Rabi model with a Kerr term: which of two sectors lies lower

A doublet (σz = ±1, σ₊ = σ₋† = |↑⟩⟨↓|) couples to an untruncated oscillator a. In units of a's quantum,
H = a†a + 2.5σz + 0.02a†²a² + 0.2(a + a†)(σ₊ + σ₋).
E₁ is the lowest energy among the states that H connects to |0,↓⟩ (no quanta), and E₂ the same for |0,↑⟩. Enclose E₂ − E₁.

Bounds are rounded outwards (lower ones down, upper ones up), and pivots are rounded down. Gaps come from the printed numbers.

First sector. aσ₊ annihilates |0,↓⟩, and a†σ₊ and a†σ₋ alternately generate |0,↓⟩, |1,↑⟩, |2,↓⟩, |3,↑⟩, |4,↓⟩, …. In this chain d(n) = ⟨n|H|n⟩ and β(n) = ⟨n−1|H|n⟩², counting sites from 0.
|2j,↓⟩: d(2j) = 2j − 2.5 + 0.02(2j)(2j−1) = 0.08j² + 1.96j − 2.5, β(2j) = 0.04(2j).
|2j+1,↑⟩: d(2j+1) = (2j+1) + 2.5 + 0.02(2j+1)(2j) = 0.08j² + 2.04j + 3.5, β(2j+1) = 0.04(2j+1).
Thus d = −2.5, 3.5, −0.46, 5.62, 1.74, 7.9, 4.1, 10.34, … and β = 0, 0.04, 0.08, 0.12, 0.16, 0.2, 0.24, 0.28, ….

Second sector. aσ₋ annihilates |0,↑⟩, and a†σ₋ and a†σ₊ alternately generate |0,↑⟩, |1,↓⟩, |2,↑⟩, |3,↓⟩, |4,↑⟩, ….
|2j,↑⟩: d(2j) = 2j + 2.5 + 0.02(2j)(2j−1) = 0.08j² + 1.96j + 2.5, β(2j) = 0.04(2j).
|2j+1,↓⟩: d(2j+1) = (2j+1) − 2.5 + 0.02(2j+1)(2j) = 0.08j² + 2.04j − 1.5, β(2j+1) = 0.04(2j+1).
Thus d = 2.5, −1.5, 4.54, 0.62, 6.74, 2.9, 9.1, 5.34, … and β = 0, 0.04, 0.08, 0.12, 0.16, 0.2, 0.24, 0.28, ….

In the first sector, ψ = (50, −2) has Σψ² = 2504 and Σdψ² = −6250 + 14 = −6236, and the links subtract 2(100√0.04) ≥ 40, so ⟨H⟩ ≤ (−6236 − 40)/2504 ≤ −2.506. For any weight q > 0, a link can lower the energy by at most qψ(n)² + (β/q)ψ(n−1)², by a completed square. So H ≥ diag R, with R(n) = d(n) − q(n) − β(n+1)/q(n+1) and q(0) = 0. In the second sector, q(2j) = 1.25(2j) and q(2j+1) = 0.64(2j+1) give
R(2j) = 0.08j² + 1.96j + 2.5 − 1.25(2j) − 0.0625 = 0.08j² − 0.54j + 2.4375,
R(2j+1) = 0.08j² + 2.04j − 1.5 − 0.64(2j+1) − 0.032 = 0.08j² + 0.76j − 2.172.
Beyond site 3, R(n) ≥ R(5) = −0.332 ≥ x = −1.524, so there the pivots of H − x, eliminated inwards by p(n) = d(n) − x − β(n+1)/p(n+1), are at least q(n). From q(4) = 5, rounding down:
p(3): 2.144 − 0.16/5 → 2.112
p(2): 6.064 − 0.12/2.112 → 6.007
p(1): 0.024 − 0.08/6.007 → 0.01
p(0): 4.024 − 0.04/0.01 → 0.024
All are positive, so E₂ ≥ −1.524 > −2.506 ≥ E₁.

Conversely, for E₂, ψ = (1, −20, 1) has Σψ² = 402 and Σdψ² = 2.5 − 600 + 4.54 = −592.96, and the links subtract 2(20√0.04 + 20√0.08) ≥ 19.31, so ⟨H⟩ ≤ (−592.96 − 19.31)/402 ≤ −1.523. For E₁, q(2j) = 2j and q(2j+1) = 1.6(2j+1) give
R(2j) = 0.08j² + 1.96j − 2.5 − 2j − 0.025 = 0.08j² − 0.04j − 2.525,
R(2j+1) = 0.08j² + 2.04j + 3.5 − 1.6(2j+1) − 0.04 = 0.08j² − 1.16j + 1.86.
Beyond site 3, R(n) ≥ R(15) = −2.34 ≥ x = −2.508, and from q(4) = 4:
p(3): 8.128 − 0.16/4 → 8.088
p(2): 2.048 − 0.12/8.088 → 2.033
p(1): 6.008 − 0.08/2.033 → 5.968
p(0): 0.008 − 0.04/5.968 → 0.001
Hence 0.982 ≤ E₂ − E₁ ≤ −1.523 + 2.508 = 0.985.

With more digits, and the two gaps' sum relative to the splitting of about 0.983:
last site kept | E₁ | E₂ | both gaps/splitting | decided | time
1 | [−2.506704, −2.506659] | [−1.542, −1.509] | 0.034 | yes | 10 ms
2 | [−2.50670339, −2.50670284] | [−1.52328, −1.52313] | 1.5e-4 | yes | 8 ms
3 | [−2.5067031649, −2.5067031633] | [−1.5232613, −1.5232593] | 2.0e-6 | yes | 7 ms
So 0.9834418 ≤ E₂ − E₁ ≤ 0.9834439 from the last row, against 1 without the coupling. The last row's upper states have ⟨a†a⟩ ≈ 0.00117 and ⟨σz⟩ ≈ −0.998, against ⟨a†a⟩ ≈ 1.00 and ⟨σz⟩ ≈ −0.991 (uncertified).

With the couplings scaled by λ:
λ | E₂ − E₁
0.25 | [0.998, 0.999]
0.5 | [0.995, 0.996]
0.75 | [0.990, 0.991]
1 | [0.983, 0.984]
1.25 | [0.974, 0.975]
1.5 | [0.962, 0.963]
2 | [0.934, 0.935]